The best order of 6 unequal ions in a linear harmonic trap

6 classical particles move on the x axis: 2 of kind A (charge q = 1, trap energy 2x²), 1 of kind B (charge q = 2, trap energy x²), 2 of kind C (charge q = 2, trap energy 1.5x²) and 1 of kind D (charge q = 3, trap energy x²). A pair at distance r adds qq′/r. Find the order in the ground state, and enclose its energy E₀.

Bounds, including the cost of other orders, are rounded outwards (lower ones down, upper ones up), and the closest rival's energy down and its slack up. Percentages come from the printed bounds.

Clusters first. Write each trap energy as kx²/2. The k total 18, so Lagrange's identity bounds the trap energy below by Σ_pairs kk′r²/36, and each pair can be minimized alone.
pair | number | energy | best r | minimum
AA | 1 | (4/9)r² + 1/r | 1.04 | 1.4422
AB | 2 | (2/9)r² + 2/r | 1.651 | 1.8171
AC | 4 | (1/3)r² + 2/r | 1.442 | 2.0801
AD | 2 | (2/9)r² + 3/r | 1.89 | 2.3811
BC | 2 | (1/6)r² + 4/r | 2.289 | 2.6207
BD | 1 | (1/9)r² + 6/r | 3 | 3.0000
CC | 1 | (1/4)r² + 4/r | 2 | 3.0000
CD | 2 | (1/6)r² + 6/r | 2.621 | 3.4341
So E₀ ≥ 36.26. The sum of a triple's three such pair energies has the minimum (certified as below) AAB 5.367 (×1), AAC 6.007 (×2), AAD 6.496 (×1), BAC 6.662 (×4), BAD 7.247 (×2), CAC 7.399 (×2), CAD 8.008 (×4), BCC 9.000 (×1), BCD 9.570 (×2), CCD 10.631 (×1). Each pair lies in 4 triples, and dividing the total by 4 gives E₀ ≥ 37.65. The 15 clusters of 4, divided by 6, give 39.68. The 6 clusters of 5, divided by 4, give 41.50.

In a fixed order each pair energy is convex in x′ − x, so it lies above its tangent at trial positions, a constant force qq′/r². The particles then decouple. With G the net force on one from the others, minimizing kx²/2 − Gx gives E ≥ E_trial − Σ (kx − G)²/(2k) for that whole order. Take BCAACD at −2.22, −1.05, −0.29, 0.24, 1, 2.41. For each later particle, a row gives the distance, the pair energy and the force on that particle.
B₁ | 1.17, 3.4188, 2.922 | 1.93, 1.03627, 0.537 | 2.46, 0.81301, 0.33 | 3.22, 1.24224, 0.386 | 4.63, 1.2959, 0.28
C₂ | 0.76, 2.63158, 3.463 | 1.29, 1.55039, 1.202 | 2.05, 1.95122, 0.952 | 3.46, 1.7341, 0.501
A₃ | 0.53, 1.88679, 3.56 | 1.29, 1.55039, 1.202 | 2.7, 1.11111, 0.412
A₄ | 0.76, 2.63158, 3.463 | 2.17, 1.38249, 0.637
C₅ | 1.41, 4.25532, 3.018
particle | G | kx | slack
B₁ | −4.455 | −4.44 | 5.6×10⁻⁵
C₂ | −3.196 | −3.15 | 0.00035
A₃ | −1.174 | −1.16 | 2.5×10⁻⁵
A₄ | 0.992 | 0.96 | 0.00013
C₅ | 2.985 | 3 | 3.8×10⁻⁵
D₆ | 4.848 | 4.82 | 0.00020
The rows' pair energies sum to 7.80622 + 7.86729 + 4.54829 + 4.01407 + 4.25532, and the trap adds 14.17365. The minimum for BCAACD is therefore in [42.6640, 42.6649].

trial for BCAACD | lower | upper | gap/E₀
equal spacing 0.9 from −2.25, matched to the equilibrium | 22 | 46 | 56%
equilibrium rounded to 0.1 | 42.29 | 42.71 | 0.98%
equilibrium rounded to 0.01 | 42.66403 | 42.66484 | 0.0019%
equilibrium rounded to 0.001 | 42.664603 | 42.664647 | 0.00010%
Measured from the final upper bound, the cluster bounds leave 15%, 12%, 7.0% and 2.7%.

The closest rival, BCACAD, taken at −2.29, −1.13, −0.36, 0.31, 0.98, 2.28, has the unbalanced forces 0.004, 0.095, −0.093, 0.045, −0.047, −0.005, so it can't go below its energy less its slack, 43.918 − 0.004 = 43.914. Certifying all 90 orders (up to reflection) at their equilibria, in interval arithmetic, took 0.1 s. The table has the lowest 14 and the highest two.
rank | order | spacings | E, at least
1 | BCAACD | 1.17, 0.76, 0.53, 0.76, 1.41 | 42.664641
2 | BCACAD | 1.16, 0.76, 0.67, 0.67, 1.30 | 43.91
3 | BCCAAD | 1.15, 0.90, 0.67, 0.55, 1.30 | 43.96
4 | BACACD | 1.06, 0.66, 0.67, 0.76, 1.41 | 44.05
5 | CCAABD | 1.01, 0.72, 0.53, 0.80, 1.36 | 44.17
6 | BAACCD | 1.07, 0.54, 0.66, 0.90, 1.39 | 44.24
7 | CBAACD | 0.98, 0.75, 0.53, 0.76, 1.41 | 44.33
8 | CAACBD | 0.90, 0.53, 0.67, 0.95, 1.34 | 45.14
9 | CACABD | 0.90, 0.65, 0.67, 0.81, 1.36 | 45.22
10 | BACCAD | 1.06, 0.65, 0.83, 0.66, 1.30 | 45.48
11 | CBACAD | 0.97, 0.76, 0.67, 0.66, 1.30 | 45.64
12 | BDAACC | 1.24, 0.95, 0.53, 0.73, 1.01 | 45.73
13 | CBCAAD | 0.95, 0.90, 0.66, 0.54, 1.30 | 45.76
14 | CABACD | 0.89, 0.63, 0.66, 0.76, 1.40 | 45.89
89 | ABCDCA | 0.58, 0.82, 0.92, 0.90, 0.60 | 58.54
90 | ACBDCA | 0.60, 0.78, 0.92, 0.89, 0.60 | 59.27
The first equilibrium's energy is at most 42.664642. So 42.664641 ≤ E₀ ≤ 42.664642, and the ground state is BCAACD. Any inequivalent order costs at least 1.2 more, about 2.8% of E₀.